The critical coupling of a well with an algebraic tail in five dimensions

(a) A particle in five dimensions has H = p² − λv, with ħ = 1, v = y²(1 − y) and y = 1/(1 + r²). Enclose the coupling λ₁ above which it has a negative level with angular momentum ℓ = 1.
(b) As in (a), with ℓ = 3.

Bounds are rounded outwards (lower ones down, upper ones up). Gaps and percentages come from the rounded numbers as printed.

(a) Writing ψ = rYf(r), with Y a spherical harmonic, makes f a radial function in 7 dimensions, with ∇²f = f″ + 6f′/r and weight r⁶. Below, f, g, h and both sides of the rule for −∇² carry an unwritten factor y^(5/2), which gives the zero-energy decay. Let G invert f ↦ −∇²f; here −∇² takes yⁿ to (4n + 10)[(n + 7/2)yⁿ⁺² − nyⁿ⁺¹]. Then 1/λ₁ is the top eigenvalue of the positive Birman–Schwinger operator K = Gv. The trace of K is ∫rv dr/5 = 1/20, so λ₁ ≥ 20.

For f > 0 and g = Kf, −∇²g = vf, so Barta's inequality and the Rayleigh quotient of g give inf f/g ≤ λ₁ ≤ ∫vfg/∫vg². Integrals use ∫yⁿ⁺¹/∫yⁿ = (2n + 3)/(2(n + 5)) with that factor squared and the weight, in units of ∫y².

With f = 1, vf = y² − y³ and g = (1/315)h, where h = 7 − 5y.
  (7 − 5y)(f/g − 45) = 225y ≥ 0
  ∫vfh = 7 − 6 + 45/32 = 77/32
  ∫vh² = 49 − 119/2 + 855/32 − 275/64 = 763/64
So λ₁ ≥ 45 and λ₁ ≤ 315·(77/32)/(763/64) = 6930/109 < 63.58.

With f = 7 − 5y, vf = 7y² − 12y³ + 5y⁴ and g = (1/495)h, where h = 67 − 80y + 25y².
  (67 − 80y + 25y²)(f/g − 258/5) = 39/5 + 1653y − 1290y² = y(1653 − 1290y) + 39/5 ≥ 0
  ∫vfh = 469 − 682 + 6615/16 − 1925/16 + 3575/256 = 24087/256
  ∫vh² = 4489 − 15209/2 + 92115/16 − 75625/32 + 132275/256 − 24375/512 = 382719/512
So λ₁ ≥ 258/5 = 51.6 and λ₁ ≤ 495·(24087/256)/(382719/512) < 62.31.

So 51.60 ≤ λ₁ ≤ 62.31, a gap of 17% of λ₁ itself. Numerically (uncertified) λ₁ ≈ 61.892. On the same scale the lower bounds 20.00, 45.00 and 51.60 miss it by 68%, 27% and 17%, and the upper bounds 63.58 and 62.31 by 2.7% and 0.68%.

(b) Writing ψ = r³Yf(r), with Y a spherical harmonic, makes f a radial function in 11 dimensions, with ∇²f = f″ + 10f′/r and weight r¹⁰. Below, f, g, h and both sides of the rule for −∇² carry an unwritten factor y^(9/2), which gives the zero-energy decay. Let G invert f ↦ −∇²f; here −∇² takes yⁿ to (4n + 18)[(n + 11/2)yⁿ⁺² − nyⁿ⁺¹]. The trace of K is ∫rv dr/9 = 1/36, so λ₁ ≥ 36.

Integrals use ∫yⁿ⁺¹/∫yⁿ = (2n + 7)/(2(n + 9)) with that factor squared and the weight, in units of ∫y².

With f = 1, vf = y² − y³ and g = (1/1287)h, where h = 11 − 9y.
  (11 − 9y)(f/g − 117) = 1053y ≥ 0
  ∫vfh = 11 − 10 + 39/16 = 55/16
  ∫vh² = 121 − 319/2 + 1209/16 − 405/32 = 781/32
So λ₁ ≥ 117 and λ₁ ≤ 1287·(55/16)/(781/32) = 12870/71 < 182.

With f = 11 − 9y, vf = 11y² − 20y³ + 9y⁴ and g = (1/585)h, where h = 49 − 72y + 27y².
  (49 − 72y + 27y²)(f/g − 131) = 16 + 4167y − 3537y² = y(4167 − 3537y) + 16 ≥ 0
  ∫vfh = 539 − 886 + 4719/8 − 1485/8 + 20655/896 = 71951/896
  ∫vh² = 2401 − 9457/2 + 32253/8 − 29295/16 + 392445/896 − 78489/1792 = 479153/1792
So λ₁ ≥ 131 and λ₁ ≤ 585·(71951/896)/(479153/1792) < 176.

So 131 ≤ λ₁ ≤ 176, a gap of 26% of λ₁ itself. Numerically (uncertified) λ₁ ≈ 172.0. On the same scale the lower bounds 36, 117 and 131 miss it by 79%, 32% and 24%, and the upper bounds 182 and 176 by 5.8% and 2.3%.